Proving the ground-state spin of a seven-site piece of the triangular lattice as the repulsion varies

The sites, with one orbital each, lie on a triangular grid:

     1
   2   3
 4   5   6   7

The 10 nearest-neighbour bonds are 1–2–3, 4–5–6–7, 1–3, 2–4, 2–5, 3–5 and 3–6. The Hamiltonian is H = −Σ tᵢⱼhᵢⱼ + U Σ nᵢ↑nᵢ↓, where hᵢⱼ = Σσ (c†ᵢσ cⱼσ + h.c.) hops along a bond. The hopping tᵢⱼ is 2 on 3–5, and 1 on the other bonds.

E(S) is the finite model's lowest energy with four electrons and total spin S. Which spin is lowest at each point of 4 ≤ U ≤ 12?

Lower bounds are rounded down, intervals where the spin is proved are rounded inwards, and those that contain a crossing outwards. Percentages come from the printed intervals.

The one-electron levels are −3.802, −1.118, −0.414, 0, 1.337, 1.583 and 2.414, so four free electrons close a shell below a gap of 0.704. Values on a grid prove nothing in between, but each E is a minimum of functions linear in U, and so is concave. It therefore lies above the chord through any two lower bounds, between their points, and below the straight line ⟨H(U)⟩ of any one trial state, whose slope is that state's number of doubly occupied sites. The lower bounds below come from verified Cholesky factorizations (the numbers of multiplets are 196 for S = 0 and 210 for S = 1; 0.2 s in all), and the lines from the lowest state at each point, rounded upwards.

U | E(0) ≥ | line above E(0) | E(1) ≥ | line above E(1) | other spins ≥
4 | −8.1315 | −9.2116 + 0.2701U | −7.9821 | −8.7791 + 0.1993U | −5.3345
6 | −7.6824 | −8.798 + 0.186U | −7.6434 | −8.5033 + 0.1434U | −5.3345
7 | −7.5116 | −8.6096 + 0.1569U | −7.5106 | −8.3706 + 0.1229U | −5.3345
8 | −7.3667 | −8.436 + 0.1337U | −7.3964 | −8.2451 + 0.1062U | −5.3345
12 | −6.9608 | −7.8808 + 0.0767U | −7.0680 | −7.8263 + 0.0632U | −5.3345

The lines above E(1) from U = 8 and 12 meet at U ≈ 9.7395, at a height of −7.2108. The nearest rival chord, under E(0), is at −7.1902 there and clears both ends too, so S = 1 on that whole interval. Between U = 6 and 7, the chord under E(1) minus the line −8.798 + 0.186U above E(0) goes from 0.0386 to −0.0146, which gives S = 0 from 6 up to 6.725. Between U = 8 and 7, the chord under E(0) minus the line −8.2451 + 0.1062U above E(1) goes from 0.0288 to −0.0099, which gives S = 1 from 8 down to 7.256. The points were chosen one at a time, each near the middle of a long stretch that was still open. Using every interval's chords and the lines from its two ends, they decide this much:

point added | proved | share of the range left open
4 and 12 | S = 0 on (4, 4.95); S = 1 on (10.72, 12) | 72%
8 | S = 0 on (4, 5.2); S = 1 on (7.67, 12) | 31%
6 | S = 0 on (4, 6.61); S = 1 on (7.45, 12) | 11%
7 | S = 0 on (4, 7.01); S = 1 on (7.06, 12) | 0.63%

The singlet and the triplet cross somewhere in 7.01 ≤ U ≤ 7.06. At U = 7 their lines' slopes are 0.1569 and 0.1229, so raising U favours the triplet.